The fourth ⁴Pᵉ level of Ar¹⁵⁺, by projecting the repulsion

Ar¹⁵⁺ has three electrons around a clamped point nucleus of charge Z = 18. In the continuum, H = Σᵢ(pᵢ²/2 − 18/rᵢ) + Σᵢ<ⱼ 1/rᵢⱼ hartree. The sector ⁴Pᵉ has spin 3/2, L = 1 and even parity, with multiplets at E₁ ≤ E₂ ≤ …. Enclose E₄.

Bounds and ranges are rounded outwards (lower ends down, upper ends up), with the blocks' levels rounded down. The shares kept and each step's gap come from the printed numbers.

Without repulsion the orbitals lie at −162/n², and ⁴Pᵉ begins with 1s2p² at −243; 1s2p3p at −220.5; 1s2p4p at −212.625; 1s2p5p at −208.98; 1s2p6p at −207. So E₄ ≥ −208.98. As Z → ∞ the fourth level becomes 1s2p5p. The hydrogenic Slater integrals of 1s2p5p, in units of Z, are F⁰ = 59/243, G¹ = 112/2187 for 1s2p; F⁰ = 0.03949, G¹ = 0.002787 for 1s5p; F⁰ = 0.03648, F² = 0.004795, G⁰ = 0.001446, G² = 0.001906 for 2p5p.

For a projector P on pair functions, Cauchy–Schwarz gives 1/r₁₂ ≥ P(P r₁₂ P)⁻¹P (Bazley). With a single function this replaces ⟨1/r₁₂⟩ by 1/⟨r₁₂⟩. At Z = 18 the three pairs of 1s2p5p ⁴Pᵉ are:
pair | number | ⟨1/r₁₂⟩ | ⟨r₁₂⟩ | share kept
1s2p ³P° | 1 | F⁰ − G¹/3 = 4.063 | 0.2990 | 82%
1s5p ³P° | 1 | F⁰ − G¹/3 = 0.6941 | 2.030 | 71%
2p5p ³Pᵉ | 1 | F⁰ − F²/5 + G⁰ − G²/5 = 0.6585 | 2.051 | 74%
Summed over pairs, that keeps 4.32 of a repulsion of 5.42.

Let P cover all pairs from 1s, 2p–5p, so that an electron outside this set feels no repulsion. Lower all omitted orbitals of each l to the first of them, written for instance ≥6p (Fox). This comparison Hamiltonian splits into blocks. The inner block, with all three in the set, has ten states, starting at −233.358, −213.887, −207.347 and −204.359. The others have infinitely degenerate levels. Here are the lowest few, one for each symmetry of the core, which is named by its largest component:
1s2p ³P° + ≥6p: −198.972 − 162/36 ≥ −203.472
1s + ≥3d, ≥3d: −162.000 − 162/9 − 162/9 ≥ −198.000
No such block undercuts −204.359, so E₄ ≥ −204.359.

Next we add hydrogenic shells or compact orbitals r^(l+j) exp(−14.4r), j = 0, 1, …, whose one-electron levels are also replaced by lower bounds. Compact (1,1) means one s and one p in all. At each step E₄ lies above the lesser of the two block columns, and below full CI in the same orbitals, all verified in interval arithmetic. Gaps are relative to 5.278, the best CI energy's rise above −208.98, and times leave out the integrals and the other moves.
step | added | states | inner block's fourth level | lowest other block | CI | gap | seconds | other moves tried, and their gaps
1 | 1s, 2p–5p | 10 | −204.359 | ³P° + ≥6p at −203.472 | −203.397 | 18% | 0.04 | –
2 | compact (1,1) | 30 | −204.009 | ³P° + ≥6p at −203.156 | −203.451 | 11% | 0.01 | 6p: 13%
3 | 6p | 42 | −203.954 | ³P° + ≥7p at −201.962 | −203.631 | 6.1% | 0.02 | compact (2,2,1): 6.8%
4 | compact (2,2,1) | 137 | −203.818 | ³P° + ≥7p at −201.864 | −203.659 | 3.0% | 0.04 | 7p: 5.3%
5 | compact (3,3,2,1) | 330 | −203.768 | ³P° + ≥7p at −201.844 | −203.674 | 1.8% | 0.1 | 7p: 2.4%; 3d: 2.9%
6 | compact (5,4,3,2) | 714 | −203.743 | ³P° + ≥7p at −201.834 | −203.685 | 1.1% | 0.1 | 7p: 1.3%; 3d: 1.7%
7 | compact (7,6,5,4,3) | 2536 | −203.721 | ³P° + ≥7p at −201.826 | −203.696 | 0.47% | 0.3 | 7p: 0.80%; 3d: 1.1%
8 | 7p | 2811 | −203.718 | ³P° + ≥8p at −201.051 | −203.700 | 0.34% | 0.3 | 3d: 0.44%
9 | 8p | 3104 | −203.717 | ³P° + ≥9p at −200.519 | −203.701 | 0.30% | 0.4 | 3d: 0.32%
10 | 3d | 3550 | −203.716 | ³P° + ≥9p at −200.519 | −203.701 | 0.28% | 0.4 | 9p: 0.28%
11 | 9p | 3896 | −203.715 | ³P° + ≥10p at −200.139 | −203.702 | 0.25% | 0.5 | 4d: 0.27%
12 | 4d | 4410 | −203.715 | ³P° + ≥10p at −200.139 | −203.702 | 0.25% | 0.5 | 10p: 0.25%
Thus −203.715 ≤ E₄ ≤ −203.702, from step 12.

These diagnostics are uncertified, and use unrounded values. The last CI state's repulsion of 5.14 comes mainly from the pair symmetries below. The fourth column is the share that the projection misses in each step's own CI state. The last is how far the fourth inner level, whichever state that then is, falls if this symmetry's repulsion is dropped.
symmetry | pairs | repulsion | missed at steps 1–12 | fall
³P° | 2.00 | 4.54 | 16%, 4.2%, 3.4%, 1.2%, 0.65%, 0.39%, 0.19%, 0.18%, 0.18%, 0.17%, 0.17%, 0.17% | 4.62
³Pᵉ | 1.00 | 0.596 | 27%, 11%, 4.9%, 2.9%, 1.4%, 0.82%, 0.48%, 0.46%, 0.46%, 0.30%, 0.30%, 0.23% | 0.608
In all 0.0091 is missed, 85% of it in ³P° pairs, against a last gap of 0.013. Traces aside, the CI state (in brackets, the inner block's) has 1.000 (1.000) s and 2.000 (2.000) p electrons, and in unscreened orbitals it includes 88.5% (88.6%) 1s2p5p, 7.0% (6.8%) 1s2p6p, 2.6% (2.6%) 1s2p4p and 0.65% (0.63%) 1s2p7p.

A core with L = 0 and even parity can't couple with a free electron to Pᵉ. The ⁴Pᵉ continuum starts at the lowest ³P° level of Ar¹⁶⁺, which a separate calculation puts in [−198.512, −198.510]. So E₄ is bound by 5.190 to 5.205 hartree (141.22 to 141.64 eV). Step 12's other eigenvalues put E₁ in [−232.256, −232.236], E₂ in [−213.072, −213.059] and E₃ in [−206.663, −206.652]. With the inner block's next level in place of its fourth, the lower bound on E₅ first clears −203.702 at step 1, with −203.472, and reaches −202.121 at step 11, which proves E₅ − E₄ ≥ 1.581.

Beyond first order, Δ = E₄ + (129/200)Z² − 0.30087Z lies in [−0.151, −0.137]. Projection and CI at other charges give:
Si¹¹⁺, Z = 14 (1s, 2p–10p, 3d + 25 compact): E₄ in [−122.3555, −122.3467], Δ in [−0.1477, −0.1388]
Fe²³⁺, Z = 26 (1s, 2p–9p, 3d–4d + 25 compact): E₄ in [−428.352, −428.334], Δ in [−0.155, −0.136]